Temple and Lehmann bounds for the Cornell potential for bottom–charm mesons in the s wave

In the continuum in three dimensions, H = −0.4∇² + V(r), in GeV and GeV⁻¹, for a reduced mass of 1.25, with V(r) = −0.4/r + 0.2r. Bound the lowest level E with ℓ = 0, using N-term polynomials in r times r e^(−0.9r) or in r² times r e^(−0.25r²) as reduced radial functions. Errors are relative to the kinetic energy.

Bounds are rounded outwards (lower ones down, upper ones up), and Temple's parameter ρ is rounded down. Errors and the gap come from the printed numbers.

Temple's bound, E ≥ ⟨H⟩ − σ²/(ρ − ⟨H⟩) with σ² = ⟨H²⟩ − ⟨H⟩², follows from (H − E)(H − ρ) ≥ 0. It needs a ρ above ⟨H⟩ and no higher than the rest of this sector's spectrum. Interval arithmetic shows V ≥ 1.0115 − 0.0100891/sinh²(0.35r) − 1.4485184 sech²(0.35r). That Pöschl–Teller potential, a constant plus 0.4[α²s(s − 1)/sinh²(αr) − α²b(b + 1) sech²(αr)] with α = 0.35, s = 0.71 and b = 4.96, adds 0.4[−α²(b − s − 2n)²] to that constant for n nodes. It therefore has its second level at 1.0115 + 0.4[−(0.35·2.25)²] ≈ 0.7634, so take ρ = 0.76. For reference, node counting gives 0.280626041 < E < 0.280626042, with a kinetic energy near 0.333. The tables give the N-term Ritz upper bound, that state's variance and Temple bound, and Lehmann's lower bound. Brackets give errors from the middle of the node count's interval.

For u = r e^(−0.9r), Hu/u = 0.32/r − 0.324 + 0.2r. ⟨1/r⟩ = 0.9 and ⟨r⟩ = 5/3 ≈ 1.666667, so ⟨H⟩ ≈ 0.297333. The square is 0.1024/r² − 0.20736/r + 0.232976 − 0.1296r + 0.04r², so ⟨H²⟩ ≈ 0.165888 − 0.186624 + 0.232976 − 0.216000 + 0.148148 ≈ 0.14439 and σ² ≈ 0.05598. Temple subtracts 0.05598/0.4627 ≈ 0.1210.
With u normalized and ru added, the matrices of 1, H and H² are S ≈ [[1, 1.66667], [1.66667, 3.7037]], H ≈ [[0.297333, 0.520741], [0.520741, 1.79095]] and G ≈ [[0.144388, 0.077256], [0.077256, 1.45062]]. From the unrounded entries, Ritz's equation is λ² − 1.24889λ + 0.282244 ≈ 0. Lehmann's bound, the best Temple bound in the span, is the root below ρ of det(G − ρH − λ(H − ρS)), here λ² − 5.23654λ + 1.31504 ≈ 0.
N | Ritz | its σ² | its Temple bound | Lehmann
1 | 0.298 (5.2%) | 0.0560 | 0.176 (31%) | 0.176 (31%)
2 | 0.297 (4.9%) | 0.0727 | 0.139 (43%) | 0.264 (5.0%)
3 | 0.2840 (1.0%) | 0.00859 | 0.265 (4.7%) | 0.2784 (0.67%)
4 | 0.28081 (0.055%) | 0.00137 | 0.2779 (0.82%) | 0.27986 (0.23%)
6 | 0.280684 (0.017%) | 0.000522 | 0.2795 (0.34%) | 0.28041 (0.065%)
8 | 0.28062691 (0.00026%) | 0.0000255 | 0.280573 (0.016%) | 0.280615 (0.0033%)
At N = 8 (0.2 s), the Ritz state's innermost 1% of probability carries 86% of σ², and its outermost 1% carries 2%. The node count's ρ = 0.833 would take Lehmann's bound to 0.28062551 (0.00016%).

For u = r e^(−0.25r²), Hu/u = −0.4/r + 0.6 + 0.2r − 0.1r². ⟨1/r⟩ = √2/√π ≈ 0.797885, ⟨r⟩ = 2√2/√π ≈ 1.59577 and ⟨r²⟩ = 3, so ⟨H⟩ ≈ 0.300000. The square is 0.16/r² − 0.48/r + 0.2 + 0.32r − 0.08r² − 0.04r³ + 0.01r⁴, so ⟨H²⟩ ≈ 0.160000 − 0.382985 + 0.200000 + 0.510646 − 0.240000 − 0.255323 + 0.150000 ≈ 0.14234 and σ² ≈ 0.05234. Temple subtracts 0.05234/0.4600 ≈ 0.1138.
Adding r²u gives S ≈ [[1, 3], [3, 15]], H ≈ [[0.3, 0.938308], [0.938308, 8.40646]] and G ≈ [[0.142338, 0.385323], [0.385323, 6.57258]]. From the unrounded entries, Ritz's equation is λ² − 1.21277λ + 0.273586 ≈ 0. Lehmann's is λ² − 1.67249λ + 0.291131 ≈ 0.
N | Ritz | its σ² | its Temple bound | Lehmann
1 | 0.301 (6.1%) | 0.05234 | 0.186 (28%) | 0.186 (28%)
2 | 0.300 (5.8%) | 0.0540 | 0.182 (30%) | 0.197 (25%)
3 | 0.2885 (2.4%) | 0.0453 | 0.192 (27%) | 0.225 (17%)
4 | 0.2868 (1.9%) | 0.0441 | 0.193 (26%) | 0.227 (16%)
6 | 0.2841 (1.0%) | 0.0393 | 0.201 (24%) | 0.234 (14%)
8 | 0.2829 (0.68%) | 0.0359 | 0.207 (22%) | 0.236 (13%)
At N = 8 (90 ms), the Ritz state's innermost 1% of probability carries 82% of σ², and its outermost 1% carries 1%.

With ρ = 0.76, the tables give at best 0.280615 ≤ E ≤ 0.28062691, a gap of 0.0036%.

Where the rounded working above lands on a short decimal, the bound is taken one unit further out, to allow for the digits not shown.